Weighted clusters for the spin-1/2 Heisenberg model in a field on the pyrochlore lattice, h = 0.8

Spins 1/2 sit on the infinite pyrochlore lattice (corner-sharing tetrahedra). Its 3D cell has four sites (A1 to A4), and A2(0,0,−1) is A2 shifted by (0,0,−1) cells. Each cell's twelve bonds are equivalent, with J = 1: A1–A2, A1–A2(0,0,−1), A1–A3, A1–A3(1,0,0), A1–A4, A1–A4(0,1,0), A2–A3, A2–A3(1,0,1), A2–A4, A2–A4(0,1,1), A3–A4, A3–A4(−1,1,0).
H = Σ J Sᵢ·Sⱼ − h Σ Sᶻᵢ counts each bond once, with h = 0.8 and ħ = 1. Bound the ground-state energy per site, e.

Bounds are rounded outwards (lower ones down, upper ones up), and a tiny safety margin can shift even round values. Unless stated otherwise, gaps and percentages come from the printed numbers.

Let c be the mean of ⟨S·S⟩ over the bonds and m that of ⟨Sᶻ⟩ over the sites. Then e = 3c − 0.8 m. Let each bond take the field (2/15)|J| from each end. One bond splits by its total Sᶻ, with levels −0.75, 0.25, 7/60, 23/60. Term by term, e ≥ −3 × 0.75 = −2.2500.

Any state bounds e from above. These repeat a unit along the given cell vectors, perhaps with commuting or disjoint gates on top, so that interval arithmetic can evaluate them on the infinite lattice.
optimized unit | repeated by | e ≤
four unentangled spins | (1,0,0) (0,1,0) (0,0,1) | −0.29 + 10⁻⁶
four spins with 12 commuting gates exp(−iθSᶻSᶻ), one a bond, in local axes | (1,0,0) (0,1,0) (0,0,1) | −0.4584
one 16-site cluster | (1,1,1) (1,−1,1) (1,−1,−1) | −0.4737
one 16-site cluster joined by four 4-site gates | (1,1,1) (1,−1,1) (1,−1,−1) | −0.4944

For Anderson's cluster bound, spread one cell's total couplings, 12 for c and −3.2 for m, over the matching terms in a cluster, to make an operator W. Averaged over its symmetry copies, ⟨W⟩ = 4e in the ground state, so e ≥ λ/4 for its lowest eigenvalue λ. The weights can be tuned, and other terms added with weights that cancel over equivalent places, since neither changes that average. These are six of 42 clusters tried with tuned weights, each the best trade-off of bound and simplicity in its size range, except V, picked as a weaker contrast:
I, A1 with four of its six neighbours: A1, A2(0,0,−1), A3(1,0,0), A4(0,1,0), A2
II, A1 with its six neighbours: A1, A2, A3, A4, A2(0,0,−1), A3(1,0,0), A4(0,1,0)
III, A1 with its six neighbours and two further sites: A1, A2(0,0,−1), A3(1,0,0), A4(0,1,0), A2, A3, A4, A3(0,0,−1), A4(0,0,−1)
IV, a bond with its eight neighbours: A1, A2, A3, A4, A1(0,0,1), A2(0,0,−1), A3(1,0,0), A4(0,1,0), A3(1,0,1), A4(0,1,1)
V, a hexagon with six of its twelve neighbours: A1, A2, A3(1,0,1), A1(1,0,1), A2(1,0,0), A3(1,0,0), A3, A1(1,0,0), A1(0,0,1), A2(0,0,−1), A2(1,0,1), A3(2,0,1)
VI, a hexagon with eight of its twelve neighbours: A1, A2, A3(1,0,1), A1(1,0,1), A2(1,0,0), A3(1,0,0), A4, A4(0,1,1), A3, A1(0,0,1), A4(0,1,0), A4(1,0,1), A2(0,0,−1), A2(1,0,1)

The table has certified lower bounds on e, with the number of free weights in brackets. The gap is from a row's best bound to the best trial state's energy, relative to that energy's magnitude, 0.4944.
cluster | sites | bonds | equal weights | tuned weights | added pair terms | added three-site terms | gap | seconds
I | 5 | 7 | −0.8301 | −0.7148 (7) | −0.7136 (15) | −0.7080 (25) | 43% | 0.3
II | 7 | 12 | −0.6822 | −0.5997 (2) | −0.5972 (4) | −0.5947 (7) | 20% | 0.9
III | 9 | 15 | −0.6945 | −0.5992 (14) | −0.5959 (44) | −0.5913 (159) | 20% | 12
IV | 10 | 18 | −0.6699 | −0.5885 (9) | −0.5864 (27) | −0.5756 (86) | 16% | 9
V | 12 | 18 | −0.7734 | −0.7320 (2) | −0.7272 (6) | −0.7230 (15) | 46% | 4
VI | 14 | 26 | −0.7010 | −0.5821 (19) | −0.5805 (97) | not run | 17% | 73
On IV, tuned weights close 46% of the gap from −0.6699, added pair terms 1.2% and added three-site terms 6.2%. The 10 sites of IV beat the 12 of V by 0.1474.

Number the sites of IV from 1 to 10. Each row's terms share its weight evenly.
for | terms | equal weight | mean in a ground state of that W | tuned weight
c | 1–2 | 2/3 | 0.112 | 1.514
c | 1–3, 1–4, 2–3, 2–4 | 8/3 | −0.347 | 3.924
c | 1–6, 2–5 | 4/3 | −0.169 | 1.421
c | 1–7, 1–8, 2–9, 2–10 | 8/3 | −0.169 | 2.842
c | 3–4 | 2/3 | 0.250 | 0.532
c | 5–9, 5–10, 6–7, 6–8 | 8/3 | −0.250 | 1.178
c | 7–8, 9–10 | 4/3 | −0.250 | 0.589
m | 1, 2 | −0.64 | −0.209 | −1.622
m | 3, 4 | −0.64 | 0.362 | −0.497
m | 5, 6 | −0.64 | 0.116 | −0.36
m | 7, 8, 9, 10 | −1.28 | 0.116 | −0.721
Equal weights let c be −0.347 on 1–3 but 0.250 on the equivalent 3–4. Tuning gives these two terms the weights 0.98 and 0.53, and both means become −0.180 in a mixture of the tuned W's lowest states. For total Sᶻ = −1, 0, 1, 2, 3, W's lowest levels are −2.3356, −2.3542, −2.3542, −2.3538, −2.3467, and no other sector goes below the least of them. With these rounded weights, interval Cholesky factorization proves W ≥ −2.3543, so e ≥ −0.5886. The table's −0.5885 comes from a separate certificate, with the weights tuned to seven decimals.

That optimum still tells apart operators that the lattice makes equivalent. Added terms equalize the sets (a), (b) and (c) in turn, each the best of up to four tried, using nine of the 18 further free weights.
set | added terms | mean just before its turn | weight
(a) | Sᶻ₁Sᶻ₂ | −0.059 | −1.085
(a) | Sᶻ₁Sᶻ₃, Sᶻ₁Sᶻ₄, Sᶻ₂Sᶻ₃, Sᶻ₂Sᶻ₄ | −0.054 | −3.269
(a) | Sᶻ₁Sᶻ₆, Sᶻ₂Sᶻ₅ | −0.059 | 0.918
(a) | Sᶻ₁Sᶻ₇, Sᶻ₁Sᶻ₈, Sᶻ₂Sᶻ₉, Sᶻ₂Sᶻ₁₀ | −0.059 | 1.836
(a) | Sᶻ₃Sᶻ₄ | −0.068 | −0.362
(a) | Sᶻ₅Sᶻ₉, Sᶻ₅Sᶻ₁₀, Sᶻ₆Sᶻ₇, Sᶻ₆Sᶻ₈ | −0.047 | 1.308
(a) | Sᶻ₇Sᶻ₈, Sᶻ₉Sᶻ₁₀ | −0.047 | 0.654
(b) | Sᶻ₁Sᶻ₉, Sᶻ₁Sᶻ₁₀, Sᶻ₂Sᶻ₇, Sᶻ₂Sᶻ₈ | 0.028 | 0.207
(b) | Sᶻ₃Sᶻ₅, Sᶻ₄Sᶻ₅, Sᶻ₃Sᶻ₆, Sᶻ₄Sᶻ₆ | 0.003 | −0.103
(b) | Sᶻ₃Sᶻ₈, Sᶻ₃Sᶻ₁₀, Sᶻ₄Sᶻ₇, Sᶻ₄Sᶻ₉ | 0.003 | −0.104
(c) | Sᶻ₁Sᶻ₅, Sᶻ₂Sᶻ₆ | 0.017 | 0.104
(c) | Sᶻ₃Sᶻ₇, Sᶻ₃Sᶻ₉, Sᶻ₄Sᶻ₈, Sᶻ₄Sᶻ₁₀ | −0.009 | −0.104
The eleven earlier weights are now 1.92, 4.871, 1.139, 2.278, 0.59, 0.801, 0.401, −1.473, −0.188, −0.513, −1.026. With this rounding, W ≥ −2.3464, so e ≥ −0.5866, a gain of 0.002. With unrounded weights, the three steps bring 51%, 28% and 21% of the gain. The table's −0.5864 comes from a separate certificate, with all 27 free weights tuned to seven decimals.

The best lower bound is the table's entry for IV with added three-site terms, whose certificate isn't printed. So −0.5756 ≤ e ≤ −0.4944, which is 0.2044 to 0.2856 below the unentangled state's −0.29. Diagonalizing 16 sites with periods (1,1,1) (1,−1,1) (1,−1,−1) gives an uncertified −0.5506.
uncertified mean | optimum of cluster IV | best trial state | difference × coefficient in e
c | −0.1784 | −0.1497 | 0.0861
m | 0.0505 | 0.0566 | −0.0049
The last column adds up to 0.0812, which is cluster IV's gap.

Retuning cluster IV, without added terms, at other values of h gives these bounds, beside its uncertified means:
h | e ≥ | c | m
0.2 | −0.5643 | −0.19 | 0.02
0.4 | −0.5697 | −0.19 | 0.04
0.6 | −0.5779 | −0.18 | 0.05
1 | −0.6027 | −0.17 | 0.08
1.2 | −0.6204 | −0.17 | 0.10
1.6 | −0.6659 | −0.15 | 0.14
Used as a trial state at another h, the original ground state has energy e + (−m)(h − 0.8), which can't be below that row's bound. Since e ≤ −0.4944, h = 1.6 gives m ≤ (−0.6659 + 0.4944)/(−0.8) ≤ 0.215 and h = 0.2 gives m ≥ (−0.5643 + 0.4944)/0.6 ≥ −0.117.